Spectral gap of a quantum graph with 14 vertices and 14 wires

The wires are AB, AE, CD, CE, DF, DG, EL, FI, GN of length 1; AJ, BC, BK, FM, GH of length 2. The Hamiltonian is −d²/dx², with ψ continuous and outgoing slopes that add up to zero at each vertex, so λ₁ = 0. Bound the gap λ₂. Does an extra wire raise it or lower it?

Bounds are rounded outwards (lower ones down, upper ones up). Percentages and ratios come from the printed bounds.

Cutting AJ, BK, CD, DF, DG, EL, FI, FM, GH or GN disconnects the graph, so rearrangement compares it only with an interval of the same length 19 (Nicaise): λ₂ ≥ π²/361 ≥ 0.0273.

From above, take ψ linear on each wire, with A = −9, B = −9, C = −2, D = 6, E = −6, F = 10, G = 10, H = 12, I = 10, J = −12, K = −11, L = −7, M = 12, N = 10.

wire | ℓ | ∫ψ′² | ∫ψ | ∫ψ²
AB | 1 | 0 | −9 | 81
AE | 1 | 9 | −15/2 | 57
AJ | 2 | 9/2 | −21 | 222
BC | 2 | 49/2 | −11 | 206/3
BK | 2 | 2 | −20 | 602/3
CD | 1 | 64 | 2 | 28/3
CE | 1 | 16 | −4 | 52/3
DF | 1 | 16 | 8 | 196/3
DG | 1 | 16 | 8 | 196/3
EL | 1 | 1 | −13/2 | 127/3
FI | 1 | 0 | 10 | 100
FM | 2 | 2 | 22 | 728/3
GH | 2 | 2 | 22 | 728/3
GN | 1 | 0 | 10 | 100
all | 19 | 157 | 3 | 4543/3

With its mean removed, λ₂ ≤ 157/(4543/3 − 3²/19) = 8949/86290 ≤ 0.1038.

On all such functions, ∫ψ′² − 0.102∫ψ² has the diagonal (2.364, 1.83, 2.364, 2.898, 2.898, 2.364, 2.364, 0.432, 0.966, 0.432, 0.432, 0.966, 0.432, 0.966) and the off-diagonals −1.017 for ℓ = 1 and −0.534 for ℓ = 2. Of its pivots 2.36, 1.39, 2.16, 2.42, 1.54, 1.90, 1.79, 0.273, 0.367, 0.166, −0.103, 2.87, 0.118, 0.0085, one is negative, so these functions' gap exceeds 0.102. The rest of a general ψ vanishes at the vertices, adds its energy without a cross term, and costs at least π²/4. By Cauchy–Schwarz, 1/λ₂ ≤ 1/0.102 + 4/π², so λ₂ ≥ 0.09795. Dividing the wires into equal elements, the same two arguments give:

length | nodes | lower | upper | width/upper | time
1 | 19 | 0.0998 | 0.1010 | 1.2% | 2 ms
1/2 | 38 | 0.10003 | 0.10030 | 0.27% | 3 ms
1/4 | 76 | 0.100071 | 0.100136 | 0.065% | 5 ms
1/8 | 152 | 0.100080 | 0.100097 | 0.017% | 10 ms

On a wire of length ℓ, a solution of energy k² is fixed by its end values, which allows an exact count. The number of levels below k² is Σ⌊kℓ/π⌋ plus the number of negative Gaussian pivots of the vertex matrix with diagonal Σ cot kℓ and off-diagonals −1/sin kℓ.

Here every kℓ is below π, so only the pivots count.

k | pivots, A to N | count
0.31635 | 7.47, 4.40, 6.82, 7.65, 4.88, 6.01, 5.65, 0.858, 1.16, 0.521, −0.346, 8.68, 0.366, 0.00028 | 1
0.31636 | 7.47, 4.40, 6.82, 7.65, 4.88, 6.01, 5.65, 0.858, 1.16, 0.521, −0.346, 8.68, 0.366, −2.4×10⁻⁵ | 2

The count alone gives 0.1000773 ≤ λ₂ ≤ 0.1000837, and its lower bound is 3.7 times the first one. The elements' best lower bound is sharper, so in all 0.100080 ≤ λ₂ ≤ 0.1000837.

An extra wire adds both a connection and some length. The same count is repeated for four of the 91 pairs of vertices, starting where the trial ψ differs most.

added | ℓ | trial ψ at its vertices | new λ₂ ≥ | new λ₂ ≤ | change of midpoint
HJ | 1 | 12, −12 | 0.14652 | 0.14653 | +46%
HJ | 3 | 12, −12 | 0.13600 | 0.13601 | +36%
HJ | 8 | 12, −12 | 0.087454 | 0.087455 | −13%
DJ | 1 | 6, −12 | 0.14783 | 0.14784 | +48%
DJ | 3 | 6, −12 | 0.13109 | 0.13110 | +31%
DJ | 8 | 6, −12 | 0.10190 | 0.10191 | +1.8%
BC | 1 | −9, −2 | 0.11242 | 0.11243 | +12%
BC | 3 | −9, −2 | 0.10095 | 0.10096 | +0.87%
BC | 8 | −9, −2 | 0.084513 | 0.084514 | −16%
HN | 1 | 12, 10 | 0.092932 | 0.092933 | −7.1%
HN | 3 | 12, 10 | 0.077608 | 0.077609 | −22%
HN | 8 | 12, 10 | 0.050648 | 0.050649 | −49%

Among these, the largest rise is 48%, for DJ of length 1, and the largest fall is 49%, for HN of length 8.